Both sides of a second-order energy for a sech-type well in two-dimensional hyperbolic space

(a) A particle in two-dimensional hyperbolic space of curvature −1 has H = −∇² + V with V = −(15/4) sech²r (ħ²/2m = 1), where r is the distance from a fixed point. E₀ is its lowest energy. The ground state has no node, so work among radial states. Here ∇²ψ = ψ″ + ψ′ coth r, with weight sinh r. Put y = sech²r ∈ (0, 1], so that y′ = −2y tanh r, tanh²r = 1 − y and V = −15y/4. Adding εO to V, with O = y³ and small ε > 0, changes E₀ by ε⟨O⟩ − ε²χ to second order. Enclose χ.
(b) As in (a), with V = −6 sech²r (which becomes −6y).
(c) As in (a), with V = −12 sech²r (which becomes −12y).

Bounds are rounded outwards (lower ones down, upper ones up). Percentages come from the rounded numbers as printed.

(a) This is the Pöschl–Teller problem, with the state φ = (sech r)^(3/2) and a gap Δ = 1 above it in its sector. Averaging over the normalized φ², ⟨yⁿ⁺¹⟩/⟨yⁿ⟩ = (n + 1)/(n + 2), so ⟨y³⟩ = 1/4 and ⟨y⁶⟩ = 1/7. Then Q = O − ⟨O⟩ = y³ − 1/4 has the variance ⟨1/16 − y³/2 + y⁶⟩ = 1/16 − 1/8 + 1/7 = 9/112, and χ = (Qφ, (H − E₀)⁻¹Qφ) ≤ ⟨Q²⟩/Δ = 9/112 < 0.0804.

For any g let J = 2⟨gQ⟩ − ⟨g′²⟩, with g′ = dg/dr, and Rφ = Qφ − (H − E₀)gφ. Then ⟨R⟩ = 0 and χ − J = (Rφ, (H − E₀)⁻¹Rφ), so J ≤ χ ≤ J + ⟨R²⟩/Δ.

Take g = y/4, so that R = −1/4 + 2y − 3y² + y³. With ⟨y⟩ = 1/2, ⟨y²⟩ = 1/3, ⟨y⁴⟩ = 1/5 and ⟨y⁵⟩ = 1/6 as well,
  ⟨gQ⟩ = ⟨−y/16 + y⁴/4⟩ = −1/32 + 1/20 = 3/160
  ⟨g′²⟩ = ⟨y²/4 − y³/4⟩ = 1/12 − 1/16 = 1/48
  ⟨R²⟩ = ⟨1/16 − y + 11y²/2 − 25y³/2 + 13y⁴ − 6y⁵ + y⁶⟩ = 1/16 − 1/2 + 11/6 − 25/8 + 13/5 − 1 + 1/7 = 23/1680
so χ ≥ 3/80 − 1/48 = 1/60 > 0.0166 and χ ≤ 1/60 + 23/1680 = 17/560 < 0.0304.

Take g = 3y/8 − y²/8, so that R = −1/4 + 3y − 15y²/2 + 5y³. With the same moments,
  ⟨gQ⟩ = ⟨−3y/32 + y²/32 + 3y⁴/8 − y⁵/8⟩ = −3/64 + 1/96 + 3/40 − 1/48 = 17/960
  ⟨g′²⟩ = ⟨9y²/16 − 21y³/16 + y⁴ − y⁵/4⟩ = 3/16 − 21/64 + 1/5 − 1/24 = 17/960
  ⟨R²⟩ = ⟨1/16 − 3y/2 + 51y²/4 − 95y³/2 + 345y⁴/4 − 75y⁵ + 25y⁶⟩ = 1/16 − 3/4 + 17/4 − 95/8 + 69/4 − 25/2 + 25/7 = 1/112
so χ ≥ 17/480 − 17/960 = 17/960 > 0.0177 and χ ≤ 17/960 + 1/112 = 179/6720 < 0.0267.

So 0.0177 ≤ χ ≤ 0.0267, a gap of 47% of χ itself. Numerically (uncertified) χ ≈ 0.01901. On the same scale the lower bounds 0.0166 and 0.0177 miss it by 13% and 6.9%, and the upper bounds 0.0804, 0.0304 and 0.0267 by 323%, 60% and 40%.

(b) This is the Pöschl–Teller problem, with the state φ = sech²r and a gap Δ = 9/4 above it in its sector. Averaging over the normalized φ², ⟨yⁿ⁺¹⟩/⟨yⁿ⟩ = (2n + 3)/(2n + 5), so ⟨y³⟩ = 1/3 and ⟨y⁶⟩ = 1/5. Then Q = O − ⟨O⟩ = y³ − 1/3 has the variance ⟨1/9 − 2y³/3 + y⁶⟩ = 1/9 − 2/9 + 1/5 = 4/45, and χ = (Qφ, (H − E₀)⁻¹Qφ) ≤ ⟨Q²⟩/Δ = 16/405 < 0.03951.

Take g = 11y/60, so that R = −1/3 + 11y/6 − 77y²/30 + y³. With ⟨y⟩ = 3/5, ⟨y²⟩ = 3/7, ⟨y⁴⟩ = 3/11 and ⟨y⁵⟩ = 3/13 as well,
  ⟨gQ⟩ = ⟨−11y/180 + 11y⁴/60⟩ = −11/300 + 1/20 = 1/75
  ⟨g′²⟩ = ⟨121y²/900 − 121y³/900⟩ = 121/2100 − 121/2700 = 121/9450
  ⟨R²⟩ = ⟨1/9 − 11y/9 + 913y²/180 − 907y³/90 + 9229y⁴/900 − 77y⁵/15 + y⁶⟩ = 1/9 − 11/15 + 913/420 − 907/270 + 839/300 − 77/65 + 1/5 = 269/61425
so χ ≥ 2/75 − 121/9450 = 131/9450 > 0.01386 and χ ≤ 131/9450 + 1076/552825 = 2497/157950 < 0.01581.

Take g = y/4 − y²/24, so that R = −1/3 + 5y/2 − 14y²/3 + 5y³/2. With the same moments,
  ⟨gQ⟩ = ⟨−y/12 + y²/72 + y⁴/4 − y⁵/24⟩ = −1/20 + 1/168 + 3/44 − 1/104 = 218/15015
  ⟨g′²⟩ = ⟨y²/4 − 5y³/12 + 7y⁴/36 − y⁵/36⟩ = 3/28 − 5/36 + 7/132 − 1/156 = 134/9009
  ⟨R²⟩ = ⟨1/9 − 5y/3 + 337y²/36 − 25y³ + 617y⁴/18 − 70y⁵/3 + 25y⁶/4⟩ = 1/9 − 1 + 337/84 − 25/3 + 617/66 − 70/13 + 5/4 = 32/9009
so χ ≥ 436/15015 − 134/9009 = 58/4095 > 0.01416 and χ ≤ 58/4095 + 128/81081 = 6382/405405 < 0.01575.

So 0.01416 ≤ χ ≤ 0.01575, a gap of 11% of χ itself. Numerically (uncertified) χ ≈ 0.014713. On the same scale the lower bounds 0.01386 and 0.01416 miss it by 5.8% and 3.8%, and the upper bounds 0.03951, 0.01581 and 0.01575 by 169%, 7.5% and 7.0%.

(c) This is the Pöschl–Teller problem, with the state φ = sech³r and a gap Δ = 6 above it in its sector. Averaging over the normalized φ², ⟨yⁿ⁺¹⟩/⟨yⁿ⟩ = (2n + 5)/(2n + 7), so ⟨y³⟩ = 5/11 and ⟨y⁶⟩ = 5/17. Then Q = O − ⟨O⟩ = y³ − 5/11 has the variance ⟨25/121 − 10y³/11 + y⁶⟩ = 25/121 − 50/121 + 5/17 = 180/2057, and χ = (Qφ, (H − E₀)⁻¹Qφ) ≤ ⟨Q²⟩/Δ = 30/2057 < 0.01459.

Take g = 3y/20, so that R = −5/11 + 21y/10 − 27y²/10 + y³. With ⟨y⟩ = 5/7, ⟨y²⟩ = 5/9, ⟨y⁴⟩ = 5/13 and ⟨y⁵⟩ = 1/3 as well,
  ⟨gQ⟩ = ⟨−3y/44 + 3y⁴/20⟩ = −15/308 + 3/52 = 9/1001
  ⟨g′²⟩ = ⟨9y²/100 − 9y³/100⟩ = 1/20 − 9/220 = 1/110
  ⟨R²⟩ = ⟨25/121 − 21y/11 + 7551y²/1100 − 6737y³/550 + 1149y⁴/100 − 27y⁵/5 + y⁶⟩ = 25/121 − 15/11 + 839/220 − 6737/1210 + 1149/260 − 9/5 + 5/17 = 293/133705
so χ ≥ 18/1001 − 1/110 = 89/10010 > 0.00889 and χ ≤ 89/10010 + 293/802230 = 5198/561561 < 0.00926.

So 0.00889 ≤ χ ≤ 0.00926, a gap of 4.1% of χ itself. Numerically (uncertified) χ ≈ 0.009069. On the same scale the lower bound misses it by 2.0%, and the upper bounds 0.01459 and 0.00926 by 61% and 2.1%.